Boundary terms in a cluster bound for the Hubbard model on the triangular lattice at n = 1

Spin-½ electrons move on an infinite two-dimensional lattice. The bond vectors, in the lattice basis, are (1,0), (0,1), (1,1). Each site has six bonds.

  H = −Σ_bonds t T_ij + Σ_sites U d_i,

with T_ij = Σ_σ (c†_iσ c_jσ + h.c.), n_i = n_i↑ + n_i↓ and d_i = n_i↑ n_i↓. Here t = 1 and U = 2. There is n = 1 electron per site, and e is the ground-state energy per site.

Take the cluster 00 01 10 11, with sites numbered 1 to 4 in that order. Sites are named by position, so 10 is the site at (1,0). Which equalities between the means of equivalent operators raise its lower bound on e most, starting from equal weights?

Bounds are rounded outwards (lower ones down, upper ones up). Gaps and percentages come from the printed numbers.

Averaging a ground state over the lattice's symmetries keeps its energy and gives equivalent terms equal means. So if a cluster operator h has the same total coefficient, for each type of term, as one cell of H − μ Σ n_i, then e − μ = ⟨h⟩, which is at least the lowest level λ of h over all sectors of particle number and Sᶻ. Each bound has its own best μ, and a cluster's means refer to a mixture of the lowest states of h with the right density. The cluster has the bonds 12 13 14 24 34. Equal weights give
  h = −0.6(T_12 + T_13 + T_14 + T_24 + T_34) + 0.5(d_1 + d_2 + d_3 + d_4) − μ[0.25(n_1 + n_2 + n_3 + n_4)],
and e ≥ −2.5317 at μ ≈ 1.33. The largest sector has 36 states. Some of the means that should agree are (uncertified)
  d_1 0.094, d_2 0.417;
  T_12 0.939, T_14 1.316;
  n_1 0.661, n_2 1.339.

Upper bounds come from trial states. Uncorrelated sites, filled at random so as to minimize just the on-site terms, have energy 0. A Hartree–Fock state with no appreciable local spins and about equal densities on all sites gives e ≤ −1.4764. Separate strips holding 5/6 of the bonds, in matrix-product states of bond dimension 50, give e ≤ −1.1679. A gap is the distance from a lower bound to −1.4764, relative to the energy 1.4764 gained over the uncorrelated sites.

If operators F and G are equivalent in the lattice, a multiple of F − G may be added to h, and the best one forces ⟨F⟩ = ⟨G⟩. Below, operators are averaged over the permutations generated by (2 3) and (1 4). We write S_i for the spin at i, X_ij = Σ_σ (c†_iσ c_jσ + h.c.) n_i,−σ, Y_ij = Σ_σ (c†_iσ c_jσ + h.c.)(n_i,−σ − n_j,−σ)² and S_ij = ½ c†_i σ c_j + h.c. (σ being the Pauli matrices). For the five types of operator whose means disagree most, among simple ones on up to three orbitals, imposing just the most violated relation gives
  n_2 T_14 − n_1 T_24, with mean 1.218: e ≥ −2.3468;
  n_2 − n_1, with mean 0.678: e ≥ −2.2578;
  n_1 n_2 − n_1 n_4, with mean 0.536: e ≥ −2.2974;
  d_2 T_14 − d_1 T_24, with mean 0.3873: e ≥ −2.3624;
  T_14 − T_12, with mean 0.377: e ≥ −2.4315.
Each step below makes such trials and keeps the best, reoptimizing all coefficients. An arrow is a translation, and ~ another symmetry.
step | F | G | their sites | ⟨F⟩, ⟨G⟩ before | both after | lower bound | its rise as a share of the starting gap
1 | n_2 | n_1 | 01 → 00 | 1.339, 0.661 | 1.000 | −2.2578 | 26%
2 | Y_12 | Y_14 | 00 01 ~ 00 11 | 0.781, 0.422 | 0.511 | −2.2451 | 1.2%
3 | X_14 | X_12 | 00 11 ~ 00 01 | 0.517, 0.444 | 0.454 | −2.2346 | 1.0%
4 | n_2 d_1 | n_1 d_2 | 01 00 ~ 00 01 | 0.165, 0.134 | 0.191 | −2.2311 | 0.3%
5 | n_1 T_24 | n_2 T_14 | 00 01 11 ~ 01 00 11 | 0.713, 0.552 | 0.721 | −2.2284 | 0.3%
6 | S_1·S_24 | S_2·S_14 | 00 01 11 ~ 01 00 11 | −0.153, −0.199 | −0.157 | −2.2267 | 0.2%
7 | n_2 S_1·S_4 | n_1 S_2·S_4 | 01 00 11 ~ 00 01 11 | −0.035, −0.051 | −0.047 | −2.2257 | 0.1%
8 | T_12 | T_14 | 00 01 ~ 00 11 | 0.888, 0.872 | 0.884 | −2.2252 | 0.05%
9 | d_1 | d_2 | 00 → 01 | 0.216, 0.212 | 0.214 | −2.2241 | 0.1%

Steps 2, 3, 4, 5, 6 and 7 bring in operators that h did not contain. Rounded to three decimals, the final certificate, at μ = 2.261, adds to h
  0.814(n_2 − n_1) + 0.04(Y_12 − Y_14) + 0.327(X_14 − X_12) + 0.066(n_2 d_1 − n_1 d_2) − 0.004(n_1 T_24 − n_2 T_14) + 0.026(S_1·S_24 − S_2·S_14) + 0.028(n_2 S_1·S_4 − n_1 S_2·S_4) + 0.143(T_12 − T_14) + 0.456(d_1 − d_2).
With 0, 1, 2, … electrons the lowest levels are about 0.00, −2.31, −4.37, −4.485, −4.485, −4.485, −4.485, −3.60, −2.52. The proved minimum gives e ≥ −4.4853 + 2.261 = −2.2243. A separate certificate, not shown, has less rounded coefficients, and its own minimum over all particle numbers gives −2.2241.

Optimizing the weights of H's terms imposes 3 relations and gives −2.2519. Whole families, with P_ij = c†_i↑ c†_i↓ c_j↓ c_j↑ + h.c. and R_kij = c†_k↑ c†_k↓ (c_i↓ c_j↑ + c_j↓ c_i↑) + h.c., add to that:
family | more relations | lower bound | share of that gap closed
+ X_ij | 2 | −2.2235 | 3.7%
+ d_i d_j | 1 | −2.2380 | 1.8%
+ Y_ij | 1 | −2.2429 | 1.2%
+ n_i d_j | 2 | −2.2438 | 1.0%
+ S_i·S_j | 1 | −2.2449 | 0.9%
+ S_k·S_ij | 1 | −2.2460 | 0.8%
+ n_k S_i·S_j | 1 | −2.2465 | 0.7%
+ d_k T_ij | 1 | −2.2469 | 0.6%
+ n_k T_ij | 1 | −2.2480 | 0.5%
+ d_k S_i·S_j | 1 | −2.2484 | 0.5%
+ n_i n_j | 1 | −2.2497 | 0.3%
+ P_ij | 1 | −2.2502 | 0.2%
+ the families on up to two orbitals together | 9 | −2.2225 | 3.8%
+ the families on up to three orbitals together | 15 | −2.2191 | 4.2%
The first eight families' largest mismatches at the optimized weights are X_14 0.510 against X_21 0.435; d_1 d_2 0.019 against d_1 d_4 0.00005; Y_12 0.745 against Y_14 0.489; n_2 d_1 0.134 against n_1 d_2 0.121; S_1·S_4 −0.058 against S_1·S_2 −0.196; S_2·S_14 0.051 against S_1·S_24 −0.162; n_2 S_1·S_4 −0.058 against n_1 S_2·S_4 −0.205; d_2 T_14 0.165 against d_1 T_24 0.067.
The family R_kij, with one relation, gains next to nothing alone and has no row. The last row took 0.1 s from a warm start, and the nine chosen relations reach 98% of its gain over their starting point.

The gap 0.7427 of the best bound splits among the terms of H by the difference of their uncertified means:
term | coefficient per site | mean in the bound | in the best trial state | part of the gap
d_i | 2 | 0.2165 | 0.2500 | 0.067
T_ij | −3 | 0.8840 | 0.6588 | 0.676

Result: −2.2191 ≤ e ≤ −1.4764, a gap of 50%. The lower bound comes from adding the families on up to three orbitals together, by a separate certificate that is not shown.